Bounds on the spread of a π₃ hole in 4-(dimethylamino)pyridine

4-(Dimethylamino)pyridine, C₇H₁₀N₂, has the SMILES CN(C)c1ccncc1, whose order numbers its heavy atoms. Its heavy atoms are held planar, with these (x, y, z) in Å and their images under x → −x and y → −y: C1 (0, −1.26, 1.85), N2 (0, 0, 1.12), C4 (0, 0, −0.25), C5 (0, 1.20, −1.00), C6 (0, 1.13, −2.39), N7 (0, 0, −3.11), H on C1 (−0.89, −1.86, 1.62), H on C1 (0, −1.05, 2.92). The other hydrogens lie on the outer bisectors, with C–H = 1.09 Å. π means odd in x. Ĥ is the Coulomb Hamiltonian of 8 of its 12 valence π electrons (58 electrons in all are frozen) in 8 orbitals: π₃² π₄² π₅² π₆² of Hartree–Fock (RHF) in 6-31G, and the lowest 4 of the 5 virtual π combinations closest to the STO-3G space. Its rounded integrals define a finite-basis problem, not the continuum one. Energies are in eV, with totals counted from E(RHF) = −379.616 Eh. The Fock levels are π₃ −14.46 (22% on N7), π₄ −11.84 (27% on N2), π₅ −9.36 (27% each on C5 and C9), π₆ −8.24 (33% on N2), π₇ 6.07 (36% on C4), π₈ 6.25 (27% each on C6 and C8), π₉ 12.12 (19% on C4) and π₁₀ 17.41 (53% on H). Percentages are uncertified weights of orbitals on atoms (all H together) and, below, of vectors in excitations i → a of the RHF determinant (only the largest are listed).

ψ is the lowest of 900 ¹A₁ states (in C₂v). An electron is suddenly removed from π₃. Bound the probability F(t) that the ion is left less than t above ψ, from k Lanczos steps on the normalized hole state. Their diagonal and off-diagonal elements a_k and b_k are fixed by its first 2k energy moments (ψ comes from an untimed, verified diagonalization). Bounds are rounded outwards. Widths are taken from the printed bounds; other table entries, intermediate steps and diagnostics use unrounded values.

The π₃ spin orbital has occupation 0.9836, and its hole spreads over 1182 ²B₁ states with mean a₁ = 14.826, against Koopmans' 14.46. The variance, b₁² = 3.175², is 22% π₄ π₆ → π₇, 17% π₅ π₆ → π₈ and 15% π₄ π₅ → π₈. By Cantelli, F(11) ≤ 3.175²/(3.175² + 3.826²) < 0.409 and F(23) ≥ 8.174²/(3.175² + 8.174²) ≈ 0.868.

With a₂ = 20.573 and b₂ = 6.354, the orthonormal polynomials at t = 17 are p₁ = 2.174/3.175 = 0.6847 and p₂ = (−3.573×0.6847 − 3.175)/6.354 = −0.8847. So a line at 17 can hold at most 1/(1 + 0.6847² + 0.8847²) ≈ 0.445. It does so when the Lanczos matrix is extended to 3×3 with the diagonal element 17 − 6.354×0.6847/(−0.8847) ≈ 21.9, which gives the rounded weights 0.5289 at 12.3, 0.4441 at 17 and 0.0270 at 28. By the Chebyshev–Markov–Stieltjes inequalities, its weight below t, without and with that line, encloses the true one: F(17) is in [0.528, 0.974]. No gap is needed.

The chain goes on with (a, b) = (30.8, 8.1), (35.5, 15.6), …, and 32 steps take 22 ms. The table bounds F(t), and its last row the most that any cell of a fine partition of the energy axis can hold:
t | k = 1 | k = 2 | k = 4 | k = 8 | k = 16 | k = 32
11 | [0, 0.409] | [0, 0.240] | [0, 0.056] | [0, 0.012] | [0, 0.007] | [0.005, 0.006]
13 | [0, 0.752] | [0, 0.733] | [0.002, 0.722] | [0.078, 0.679] | [0.159, 0.660] | [0.626, 0.630]
14 | [0, 0.937] | [0.012, 0.906] | [0.330, 0.771] | [0.481, 0.718] | [0.545, 0.689] | [0.628, 0.633]
15 | [0.002, 1] | [0.174, 0.942] | [0.516, 0.801] | [0.571, 0.759] | [0.606, 0.723] | [0.632, 0.648]
16 | [0.120, 1] | [0.379, 0.960] | [0.590, 0.843] | [0.611, 0.811] | [0.635, 0.773] | [0.672, 0.753]
17 | [0.319, 1] | [0.528, 0.974] | [0.630, 0.901] | [0.643, 0.876] | [0.662, 0.843] | [0.741, 0.762]
19 | [0.633, 1] | [0.699, 0.993] | [0.704, 0.991] | [0.737, 0.981] | [0.769, 0.966] | [0.819, 0.943]
23 | [0.868, 1] | [0.872, 1] | [0.939, 0.998] | [0.952, 0.996] | [0.964, 0.994] | [0.975, 0.990]
any one line | ≤ 1 | ≤ 0.90 | ≤ 0.73 | ≤ 0.66 | ≤ 0.64 | ≤ 0.63

Diagonalization (uncertified) finds the main lines 0.62 at 12.77 (60% π₃ hole), 0.11 at 15.79 (30% π₆² → π₇), 0.11 at 18.64 (18% π₃ π₆ → π₇) and 0.058 at 19.75 (37% π₄ π₆ → π₇). The widest interval left, at t = 19, is 0.36 eV from the line at 18.64. By k = 32, at least 37% of the π₃ hole is provably outside its strongest line.

For each hole, the same bounds on F at a window's two ends bound the weight in it:
hole | occupation | a₁ | b₁ | k | heaviest Ritz line | window | weight in it
π₃ | 0.984 | 14.83 | 3.18 | 32 | 0.623 at 12.77 | 11 to 15 | [0.626, 0.643]
π₄ | 0.986 | 12.07 | 3.09 | 32 | 0.807 at 10.93 | 9 to 13 | [0.832, 0.834]
π₅ | 0.961 | 10.10 | 3.00 | 32 | 0.906 at 9.23 | 7 to 11 | [0.905, 0.906]
π₆ | 0.974 | 8.67 | 3.35 | 32 | 0.932 at 7.83 | 6 to 10 | [0.931, 0.932]